A lower bound worked in full for 4-pyrone (C₅H₄O₂) with C1–O1 at 2.4 Å, (4e, 4o)

The model geometry is planar C2v, with these bond lengths in Å: C1–O1 1.22; C1–C2, C1–C5 1.46; C2–C3, C4–C5 1.34; C3–O2, C4–O2 1.34; C2–H1, C5–H4 1.08; C3–H2, C4–H3 1.08. Angles: C5–C1–C2 112°, C3–C2–C1 121°, H1–C2–C1 118°, H2–C3–C2 124°. From there C1–O1 is set to 2.4 Å, the pieces moving rigidly. H is the Coulomb Hamiltonian of 4 electrons in the 4 natural orbitals of a ¹A₁ CASSCF/6-31G solution, with 23 inner orbitals (12 a₁, 1 a₂, 2 b₁, 8 b₂) kept full.

Orbitals (C2v labels; main atomic weights):
1 (a₁): σ(C1–O1); O1 2p 54%, C1 2p 32%
2 (b₁): π(C1–O1); O1 2p 57%, C1 2p 31%
3 (b₁): π*(C1–O1); O1 2p 43%, C1 2p 41%
4 (a₁): σ*(C1–O1); O1 2p 45%, C1 2p 36%

With E_pq = Σ_σ a†_pσ a_qσ, and leaving out the constant energy of the nuclei and inner orbitals, H = Σ h_pq E_pq + ½ Σ (pq|rs)(E_pq E_rs − δ_qr E_ps). The integrals below, rounded to whole millihartrees (mEh), define this finite model, whose lower bounds say nothing about the continuum. Those not related to them by permutation symmetry are zero.
h₁₁ = −1702, h₂₂ = −1512, h₃₃ = −1399, h₄₄ = −1583, h₁₄ = 220, h₂₃ = −380
(11|11) = 493, (22|22) = 425, (33|33) = 393, (44|44) = 520, (11|22) = 413, (11|33) = 394, (11|44) = 501, (22|33) = 403, (22|44) = 425, (33|44) = 410
(12|12) = 22, (13|13) = 18, (14|14) = 231, (23|23) = 216, (24|24) = 21, (34|34) = 23
(11|14) = −57, (11|23) = 96, (12|13) = 1, (12|24) = −2, (12|34) = −21, (13|24) = −19, (13|34) = 2, (14|22) = −82, (14|23) = −184, (14|33) = −44, (14|44) = −50, (22|23) = 125, (23|33) = 79, (23|44) = 89

Enclose its lowest singlet energy E by a trial state and a certificate short enough to check.

Energy bounds are rounded outwards (lower ones down, upper ones up), and floors on eigenvalues and the certificate's constant are rounded down. Gaps come from the printed energies.

The determinant Φ with occupations |2200⟩ has E₀ = 2h₁₁ + 2h₂₂ + (11|11) + (22|22) + 4(11|22) − 2(12|12) = −3902. These orthogonal functions have its spin:
E₃₂²Φ/2, with coupling to Φ (23|23) = 216, lies −2h₂₂ + 2h₃₃ − (22|22) + (33|33) − 4(11|22) + 4(11|33) + 2(12|12) − 2(13|13) = 126 above it
E₄₁²Φ/2, with coupling to Φ (14|14) = 231, lies −2h₁₁ + 2h₄₄ − (11|11) + (44|44) − 4(11|22) + 4(22|44) + 2(12|12) − 2(24|24) = 315 above it
E₃₁²E₄₂²Φ/4, with coupling to Φ 0
E₃₁E₄₂Φ, with squared norm 4 and coupling to Φ 4(13|24) − 2(14|23) = 292
On Φ and these, H − E₀ has the lower triangle [0; 216, 126; 231, 0, 315; 0, 231, 216, 445; 292, 410, 410, 292, 180]. The coefficients 1, −0.9, −0.63, 0.4, 0.16 give E ≤ −3902 − 722.0725/2.4693 ≤ −4194.41. Full CI, which is numerically exact, gives E ≤ −4216.033, so the correlation energy E₀ − E is 314.033 mEh.

On 4 electrons, H is a sum over pairs of K = (h + h′)/3 + v, where h and h′ act on the pair's two electrons and v is their repulsion. A singlet has on average 3 singlet and 3 triplet pairs. Each costs at least K's lowest eigenvalue for its spin (the D condition). The normalized pair 11 has 2×(−1702)/3 + 493 = −641.7, and 12 has (−1702 − 1512)/3 + 413 ± 22. Here are K's blocks, as rounded lower triangles, each with a floor on its eigenvalues that was proved by exact elimination.
Singlet 11, 14, 22, 23, 33, 44: [−641.7; 23.1, −363.0; 22.0, −2.8, −583.0; 1.4, −40.0, −2.4, −351.3; 18.0, 2.8, 216.0, −67.4, −539.7; 231.0, 33.0, 21.0, 0, 23.0, −535.3] ≥ −825.8
Singlet 12, 13, 24, 34: [−636.3; −29.7, −621.7; −10.7, −205.0, −585.7; −203.0, 31.3, −37.7, −561.0] ≥ −832.1
Triplet 12, 13, 24, 34: [−680.3; −31.7, −657.7; 6.7, 163.0, −627.7; 165.0, −27.3, −37.7, −607.0] ≥ −835.4
Triplet 14, 23: [−825.0; −2.0, −783.3] ≥ −825.1
So E ≥ −3×832.1 − 3×835.4 = −5002.5, a gap of 250% of the correlation energy.

Holes give the Q condition. The full shell has the Fock elements F₁₁ = −1702 + 493 + 2×413 − 22 + 2×394 − 18 + 2×501 − 231 = 1136, F₂₂ = −1512 + 425 + 2×413 − 22 + 2×403 − 216 + 2×425 − 21 = 1136, F₃₃ = −1399 + 393 + 2×394 − 18 + 2×403 − 216 + 2×410 − 23 = 1151, F₄₄ = −1583 + 520 + 2×501 − 231 + 2×425 − 21 + 2×410 − 23 = 1334, F₁₄ = −139 and F₂₃ = 193, and the energy tr(h + F) = −1439. Its 4 holes have −F for h and the same repulsion, and form 3 singlet and 3 triplet pairs.
Singlet 11, 14, 22, 23, 33, 44: [−264.3; −15.1, −91.3; 22.0, −2.8, −332.3; 1.4, −40.0, 85.8, −143.3; 18.0, 2.8, 216.0, 20.7, −374.3; 231.0, −5.2, 21.0, 0, 23.0, −369.3] ≥ −575.1
Singlet 12, 13, 24, 34: [−322.3; 32.7, −350.3; −37.7, −205.0, −377.3; −203.0, 4.3, 24.7, −395.3] ≥ −581.0
Triplet 12, 13, 24, 34: [−366.3; 30.7, −386.3; 33.7, 163.0, −419.3; 165.0, −0.3, 24.7, −441.3] ≥ −582.7
Triplet 14, 23: [−553.3; −2.0, −575.3] ≥ −575.6
So E ≥ −1439 − 3×581.0 − 3×582.7 = −4930.1, a gap of 227%.

Subtracting squares first does better. Let γ_pq = ⟨E_pq⟩ and Γ_pq,rs = Σ_στ ⟨a†_pσ a†_qτ a_sτ a_rσ⟩ = Γ_qp,sr = Γ_rs,pq in a real state, so that ⟨H⟩ = Σ h_pq γ_pq + ½ Σ (pr|qs) Γ_pq,rs. ‖B‖² is ⟨B†B⟩ summed over any spin components, P†_pq = a†_p↑a†_q↓ + a†_q↑a†_p↓ (one term if p = q), and T†_pq creates a normalized triplet pair.
s₁ = ‖E₁₄ − 0.74E₂₃ − 0.7E₃₂ + 0.59E₄₁‖² = 0.3481γ₁₁ + 0.49γ₂₂ + 0.5476γ₃₃ + γ₄₄ + 1.3481Γ₁₄,₄₁ + 1.0376Γ₂₃,₃₂ + 1.18Γ₁₁,₄₄ − 2.2732Γ₁₂,₄₃ − 2.306Γ₁₃,₄₂ + 1.036Γ₂₂,₃₃
s₂ = ‖P†₂₂ + 0.9P†₂₃ + 0.6P†₃₃ − 0.23P†₁₄‖² = 3.0858 − 0.0529γ₁₁ − 1.81γ₂₂ − 1.17γ₃₃ − 0.0529γ₄₄ − 2.88γ₂₃ + 0.0529Γ₁₄,₁₄ + 0.0529Γ₁₄,₄₁ + 0.5Γ₂₂,₂₂ + 0.81Γ₂₃,₂₃ + 0.81Γ₂₃,₃₂ + 0.18Γ₃₃,₃₃ − 0.46Γ₁₄,₂₂ − 0.414Γ₁₄,₂₃ − 0.414Γ₁₄,₃₂ − 0.276Γ₁₄,₃₃ + 1.8Γ₂₂,₂₃ + 0.6Γ₂₂,₃₃ + 1.08Γ₂₃,₃₃
s₃ = ‖T†₁₄‖² = 3 − 1.5γ₁₁ − 1.5γ₄₄ + 0.5Γ₁₄,₁₄ − 0.5Γ₁₄,₄₁
s₄ = ‖E₁₄ + 0.54E₄₁ + 0.51E₃₃ − 0.48E₃₂‖² = 0.2916γ₁₁ + 0.2304γ₂₂ + 0.2601γ₃₃ + γ₄₄ − 0.4896γ₂₃ + 1.2916Γ₁₄,₄₁ + 0.2304Γ₂₃,₃₂ + 0.2601Γ₃₃,₃₃ + 1.08Γ₁₁,₄₄ − 0.96Γ₁₂,₄₃ − 0.5184Γ₁₃,₄₂ + 1.5708Γ₁₃,₄₃ − 0.4896Γ₂₃,₃₃
s₅ = ‖E₁₄ − 0.82E₂₂ + 0.59E₄₁ + 0.87‖² = 0.7569 + 0.3481γ₁₁ − 0.7544γ₂₂ + γ₄₄ + 2.7666γ₁₄ + 1.3481Γ₁₄,₄₁ + 0.6724Γ₂₂,₂₂ + 1.18Γ₁₁,₄₄ − 2.6076Γ₁₂,₄₂
s₆ = ‖P†₁₂ − 0.74P†₂₄ − 0.63P†₃₄ + 0.61P†₁₃‖² = 4.6332 − 1.3721γ₁₁ − 1.5476γ₂₂ − 0.769γ₃₃ − 0.9445γ₄₄ + 2.2486γ₁₄ − 2.1524γ₂₃ + Γ₁₂,₁₂ + Γ₁₂,₂₁ + 0.3721Γ₁₃,₁₃ + 0.3721Γ₁₃,₃₁ + 0.5476Γ₂₄,₂₄ + 0.5476Γ₂₄,₄₂ + 0.3969Γ₃₄,₃₄ + 0.3969Γ₃₄,₄₃ + 1.22Γ₁₂,₁₃ − 1.48Γ₁₂,₂₄ + 1.22Γ₁₂,₃₁ − 1.26Γ₁₂,₃₄ − 1.48Γ₁₂,₄₂ − 1.26Γ₁₂,₄₃ − 0.9028Γ₁₃,₂₄ − 0.7686Γ₁₃,₃₄ − 0.9028Γ₁₃,₄₂ − 0.7686Γ₁₃,₄₃ + 0.9324Γ₂₄,₃₄ + 0.9324Γ₂₄,₄₃
s₇ = ‖P†₁₁ + 0.43P†₄₄ + 0.39P†₂₂‖² = 1.337 − γ₁₁ − 0.1521γ₂₂ − 0.1849γ₄₄ + 0.5Γ₁₁,₁₁ + 0.07605Γ₂₂,₂₂ + 0.09245Γ₄₄,₄₄ + 0.39Γ₁₁,₂₂ + 0.43Γ₁₁,₄₄ + 0.1677Γ₂₂,₄₄
s₈ = ‖P†₁₄ + 0.41P†₂₂ − 0.17P†₃₃ − 0.09P†₂₃‖² = 2.2132 − γ₁₁ − 0.1762γ₂₂ − 0.037γ₃₃ − γ₄₄ + 0.0432γ₂₃ + Γ₁₄,₁₄ + Γ₁₄,₄₁ + 0.08405Γ₂₂,₂₂ + 0.0081Γ₂₃,₂₃ + 0.0081Γ₂₃,₃₂ + 0.01445Γ₃₃,₃₃ + 0.82Γ₁₄,₂₂ − 0.18Γ₁₄,₂₃ − 0.18Γ₁₄,₃₂ − 0.34Γ₁₄,₃₃ − 0.0738Γ₂₂,₂₃ − 0.0697Γ₂₂,₃₃ + 0.0306Γ₂₃,₃₃
s₉ = ‖P†₁₂ − 0.92P†₁₃ + 0.65P†₂₄ − 0.05P†₃₄‖² = 4.5428 − 1.8464γ₁₁ − 1.4225γ₂₂ − 0.8489γ₃₃ − 0.425γ₄₄ − 1.392γ₁₄ + 1.905γ₂₃ + Γ₁₂,₁₂ + Γ₁₂,₂₁ + 0.8464Γ₁₃,₁₃ + 0.8464Γ₁₃,₃₁ + 0.4225Γ₂₄,₂₄ + 0.4225Γ₂₄,₄₂ + 0.0025Γ₃₄,₃₄ + 0.0025Γ₃₄,₄₃ − 1.84Γ₁₂,₁₃ + 1.3Γ₁₂,₂₄ − 1.84Γ₁₂,₃₁ − 0.1Γ₁₂,₃₄ + 1.3Γ₁₂,₄₂ − 0.1Γ₁₂,₄₃ − 1.196Γ₁₃,₂₄ + 0.092Γ₁₃,₃₄ − 1.196Γ₁₃,₄₂ + 0.092Γ₁₃,₄₃ − 0.065Γ₂₄,₃₄ − 0.065Γ₂₄,₄₃

In ⟨H⟩ − 136.7s₁ − 53.7s₂ − 32.4s₃ − 21s₄ − 13s₅ − 15s₆ − 18.7s₇ − 10s₈ − 3s₉, these coefficients change:
constant: −3.0858×53.7 − 3×32.4 − 0.7569×13 − 4.6332×15 − 1.337×18.7 − 2.2132×10 − 4.5428×3 ≥ −403.01
γ₁₁: −1702 − 0.3481×136.7 + 0.0529×53.7 + 1.5×32.4 − 0.2916×21 − 0.3481×13 + 1.3721×15 + 18.7 + 10 + 1.8464×3 ≈ −1653.97
γ₂₂: −1512 − 0.49×136.7 + 1.81×53.7 − 0.2304×21 + 0.7544×13 + 1.5476×15 + 0.1521×18.7 + 0.1762×10 + 1.4225×3 ≈ −1444.73
γ₃₃: −1399 − 0.5476×136.7 + 1.17×53.7 − 0.2601×21 + 0.769×15 + 0.037×10 + 0.8489×3 ≈ −1402.04
γ₄₄: −1583 − 136.7 + 0.0529×53.7 + 1.5×32.4 − 21 − 13 + 0.9445×15 + 0.1849×18.7 + 10 + 0.425×3 ≈ −1673.36
γ₁₄: 440 − 2.7666×13 − 2.2486×15 + 1.392×3 ≈ 374.48
γ₂₃: −760 + 2.88×53.7 + 0.4896×21 + 2.1524×15 − 0.0432×10 − 1.905×3 ≈ −568.92
Γ₁₁,₁₁: 246.5 − 0.5×18.7 = 237.15
Γ₁₂,₁₂: 413 − 15 − 3 = 395
Γ₁₂,₂₁: 22 − 15 − 3 = 4
Γ₁₃,₁₃: 394 − 0.3721×15 − 0.8464×3 ≈ 385.88
Γ₁₃,₃₁: 18 − 0.3721×15 − 0.8464×3 ≈ 9.88
Γ₁₄,₁₄: 501 − 0.0529×53.7 − 0.5×32.4 − 10 ≈ 471.96
Γ₁₄,₄₁: 231 − 1.3481×136.7 − 0.0529×53.7 + 0.5×32.4 − 1.2916×21 − 1.3481×13 − 10 ≈ 5.43
Γ₂₂,₂₂: 212.5 − 0.5×53.7 − 0.6724×13 − 0.07605×18.7 − 0.08405×10 ≈ 174.65
Γ₂₃,₂₃: 403 − 0.81×53.7 − 0.0081×10 ≈ 359.42
Γ₂₃,₃₂: 216 − 1.0376×136.7 − 0.81×53.7 − 0.2304×21 − 0.0081×10 ≈ 25.74
Γ₂₄,₂₄: 425 − 0.5476×15 − 0.4225×3 ≈ 415.52
Γ₂₄,₄₂: 21 − 0.5476×15 − 0.4225×3 ≈ 11.52
Γ₃₃,₃₃: 196.5 − 0.18×53.7 − 0.2601×21 − 0.01445×10 ≈ 181.23
Γ₃₄,₃₄: 410 − 0.3969×15 − 0.0025×3 ≈ 404.04
Γ₃₄,₄₃: 23 − 0.3969×15 − 0.0025×3 ≈ 17.04
Γ₄₄,₄₄: 260 − 0.09245×18.7 ≈ 258.27
Γ₁₁,₂₂: 22 − 0.39×18.7 ≈ 14.71
Γ₁₁,₄₄: 231 − 1.18×136.7 − 1.08×21 − 1.18×13 − 0.43×18.7 ≈ 23.63
Γ₁₂,₁₃: 192 − 1.22×15 + 1.84×3 = 179.22
Γ₁₂,₂₄: −4 + 1.48×15 − 1.3×3 = 14.3
Γ₁₂,₃₁: 2 − 1.22×15 + 1.84×3 = −10.78
Γ₁₂,₃₄: −38 + 1.26×15 + 0.1×3 = −18.8
Γ₁₂,₄₂: −164 + 2.6076×13 + 1.48×15 − 1.3×3 ≈ −111.8
Γ₁₂,₄₃: −368 + 2.2732×136.7 + 0.96×21 + 1.26×15 + 0.1×3 ≈ −17.89
Γ₁₃,₂₄: −42 + 0.9028×15 + 1.196×3 = −24.87
Γ₁₃,₃₄: 4 + 0.7686×15 − 0.092×3 ≈ 15.25
Γ₁₃,₄₂: −368 + 2.306×136.7 + 0.5184×21 + 0.9028×15 + 1.196×3 ≈ −24.75
Γ₁₃,₄₃: −88 − 1.5708×21 + 0.7686×15 − 0.092×3 ≈ −109.73
Γ₁₄,₂₂: −4 + 0.46×53.7 − 0.82×10 ≈ 12.5
Γ₁₄,₂₃: −42 + 0.414×53.7 + 0.18×10 ≈ −17.97
Γ₁₄,₃₂: −38 + 0.414×53.7 + 0.18×10 ≈ −13.97
Γ₁₄,₃₃: 4 + 0.276×53.7 + 0.34×10 ≈ 22.22
Γ₂₂,₂₃: 250 − 1.8×53.7 + 0.0738×10 ≈ 154.08
Γ₂₂,₃₃: 216 − 1.036×136.7 − 0.6×53.7 + 0.0697×10 ≈ 42.86
Γ₂₂,₄₄: 21 − 0.1677×18.7 ≈ 17.86
Γ₂₃,₃₃: 158 − 1.08×53.7 + 0.4896×21 − 0.0306×10 ≈ 109.98
Γ₂₄,₃₄: 178 − 0.9324×15 + 0.065×3 ≈ 164.21
Γ₂₄,₄₃: −0.9324×15 + 0.065×3 ≈ −13.79
Sharing each, unrounded, among its equal moments gives new integrals, and a new K.
Singlet 11, 14, 22, 23, 33, 44: [−628.35; 7.66, −631.73; 14.71, 8.84, −613.86; 1.41, −15.97, −25.15, −563.76; 18.00, 15.71, 42.86, −56.33, −572.24; 23.63, 17.56, 17.86, 0, 23.00, −599.03] ≥ −643.44
Singlet 12, 13, 24, 34: [−633.90; −10.60, −622.91; 13.66, −24.81, −612.33; −18.35, 15.17, −19.61, −604.05] ≥ −643.44
Triplet 12, 13, 24, 34: [−641.90; 0.18, −642.67; 0.64, −0.06, −635.36; −0.45, 0.08, −5.82, −638.13] ≥ −642.75
Triplet 14, 23: [−642.58; −2.00, −615.24] ≥ −642.73
So E ≥ −403.01 − 3×643.44 − 3×642.75 = −4261.58, a gap of 15%, and with the short trial state −4261.58 ≤ E ≤ −4194.41.

What each square buys, with the weights optimized afresh each time:
square | E ≥ with those up to it | E ≥ with all but it
s₁ | −4426 | −4859
s₂ | −4400.0 | −4388.3
s₃ | −4335.9 | −4302.7
s₄ | −4301.1 | −4289.0
s₅ | −4294.2 | −4285.7
s₆ | −4277.7 | −4288.3
s₇ | −4265.6 | −4273.1
s₈ | −4262.2 | −4265.6
s₉ | −4260.4 | −4262.2

A semidefinite program over all squares of aa, a†a† and a†a (DQG) certifies −4221.94 (a gap of 1.9%, in 0.04 s). Adding T1 and T2′, the sums of two squares of cubic operators whose three-electron terms cancel, gives −4217.720 (a gap of 0.54%, in 0.1 s).